Self-gravitating matter in 3D: 5 spin-polarized fermions

In the 3D continuum, with ħ = G = m = 1, 5 spin-polarized fermions have H = Σ pᵢ²/2 − Σ 1/rᵢⱼ, with 10 pairs. Bound the lowest energy E at zero total momentum.

Final and intermediate bounds are rounded outwards (lower ones down, upper ones up). Gaps come from the printed bounds.

1. Pairs. Since Σ pᵢ² = Σ (pᵢ − pⱼ)²/5, H is 2/5 of a sum over pairs of −∇² − 5/(2r), whose lowest even and odd levels are −25/16 and −25/64. Ignoring the Pauli principle, E ≥ −4·(25/16) = −6.25.
But all pairs are odd in space, and E ≥ −(2/5)(10·(25/64)) = −25/16 ≥ −1.563.

2. Each particle as a nucleus. Following Lévy-Leblond, H = Σᵢ Σⱼ (pⱼ²/8 − 1/(2rᵢⱼ)) over j ≠ i. For each i the other 4 are independent fermions with levels −1/(2n²), where n = 1, 2, 3, … has 1, 4, 9, … orbitals.
For five choices of i they fill the shells as 1, 3, and Σ 1/n² = 1 + 3/4 = 7/4.
So E ≥ −(1/2)·(5·(7/4)) = −4.375.

3. A determinant. Fill the unit oscillator's orbitals, labelled by Cartesian quanta: (0,0,0) (1,0,0) (0,1,0) (0,0,1) (2,0,0) for all spins parallel. The pair distribution follows from the form factors ⟨a|e^(ik·r)|b⟩, quoted without e^(−x/2), where x = k²/2. Each mode contributes the Laguerre polynomial Lₙ(y) on the diagonal, and the squared modulus (m!/n!)y^(n−m)[Lₘ^(n−m)(y)]² between m < n quanta, with y half the square of that component of k. The squared form factors between different orbitals average to x/3 for (0,0,0)(1,0,0), (0,0,0)(0,1,0), (0,0,0)(0,0,1); x²/10 for (0,0,0)(2,0,0); x²/15 for (1,0,0)(0,1,0), (1,0,0)(0,0,1), (0,1,0)(0,0,1); 2x/3 − 0.4x² + x³/14 for (1,0,0)(2,0,0); x³/70 for (0,1,0)(2,0,0), (0,0,1)(2,0,0).
Averaged over directions, the square of the diagonal form factors' sum is 25 − 50x/3 + 62x²/15 − 17x³/35 + x⁴/36.
Exchange removes the sum of all squared moduli, 5 + 1.4x² − 3x³/35 + x⁴/36.
Halving the rest, Σ⟨e^(ik·rᵢⱼ)⟩ = (10 − 25x/3 + 41x²/30 − x³/5)e^(−x). By Fourier transformation, xʲe^(−x) adds to ⟨rˢ⟩ the Gaussian's value times (−s/2)(1 − s/2)…(j − 1 − s/2).
In Σ⟨1/rᵢⱼ⟩ the powers of x count as 1, 1/2, 3/4, 15/8 times √(2/π), which gives (10 − 25/6 + 1.025 − 3/8)·√(2/π) ≥ 5.1729.
No particle can lose a quantum, so the centre of mass is in its ground state, and the relative motion has the oscillator energy 5 + 6 = 11, half of it kinetic.
The best dilation gives E ≤ −5.1729²/22 ≤ −1.216. Jensen's inequality with Σ⟨rᵢⱼ²⟩ = 55 would have given only −10³/(55·22) ≤ −0.826.

Result: −1.563 ≤ E ≤ −1.216. Relative to the trial state's total binding, 1.216, the gaps are 414% (pairs), 28.5% (even and odd pairs) and 260% (Lévy-Leblond). As bosons in one Gaussian, the 5 would reach −(10·√(2/π))²/12 ≤ −5.305, so the Pauli principle costs at least 3.742.

Second case. With ħ = G = m = 1, 5 fermions (4 up, 1 down) have H = Σ pᵢ²/2 − Σ 1/rᵢⱼ, with 10 pairs.

1. Pairs. Since Σ pᵢ² = Σ (pᵢ − pⱼ)²/5, H is 2/5 of a sum over pairs of −∇² − 5/(2r), whose lowest even and odd levels are −25/16 and −25/64. Ignoring the Pauli principle, E ≥ −4·(25/16) = −6.25.
The swaps of internal states sum to at least the total content (column − row) of the Young diagram with rows 4, 1, which is 6 − 1 = 5. So on average at least 15/2 pairs are odd in space, and E ≥ −(2/5)((5/2)(25/16) + (15/2)(25/64)) = −175/64 ≥ −2.735.

2. Each particle as a nucleus. Following Lévy-Leblond, H = Σᵢ Σⱼ (pⱼ²/8 − 1/(2rᵢⱼ)) over j ≠ i. For each i the other 4 are independent fermions with levels −1/(2n²), where n = 1, 2, 3, … has 1, 4, 9, … orbitals.
For four choices of i they fill the shells as 2, 2, and Σ 1/n² = 2 + 2/4 = 5/2.
For one choice of i they fill the shells as 1, 3, and Σ 1/n² = 1 + 3/4 = 7/4.
So E ≥ −(1/2)·(4·(5/2) + 7/4) = −5.875.

3. A determinant. Fill the unit oscillator's orbitals, labelled by Cartesian quanta: (0,0,0) (1,0,0) (0,1,0) (0,0,1) for spin up; (0,0,0) for spin down. The squared form factors between different orbitals average to x/3 for (0,0,0)(1,0,0), (0,0,0)(0,1,0), (0,0,0)(0,0,1); x²/15 for (1,0,0)(0,1,0), (1,0,0)(0,0,1), (0,1,0)(0,0,1).
Averaged over directions, the square of the diagonal form factors' sum is 25 − 10x + x².
Exchange removes the sum of all squared moduli, 4 + x² (spin up) and 1 (spin down).
Halving the rest, Σ⟨e^(ik·rᵢⱼ)⟩ = (10 − 5x)e^(−x).
In Σ⟨1/rᵢⱼ⟩ the powers of x count as 1, 1/2 times √(2/π), which gives (10 − 5/2)·√(2/π) ≥ 5.9841.
No particle can lose a quantum, so the centre of mass is in its ground state, and the relative motion has the oscillator energy 3 + 6 = 9, half of it kinetic.
The best dilation gives E ≤ −5.9841²/18 ≤ −1.989. Jensen's inequality with Σ⟨rᵢⱼ²⟩ = 45 would have given only −10³/(45·18) ≤ −1.234.

Result: −2.735 ≤ E ≤ −1.989. Relative to the trial state's total binding, 1.989, the gaps are 214% (pairs), 37.5% (even and odd pairs) and 195% (Lévy-Leblond). As bosons in one Gaussian, the 5 would reach −(10·√(2/π))²/12 ≤ −5.305, so the Pauli principle costs at least 2.57.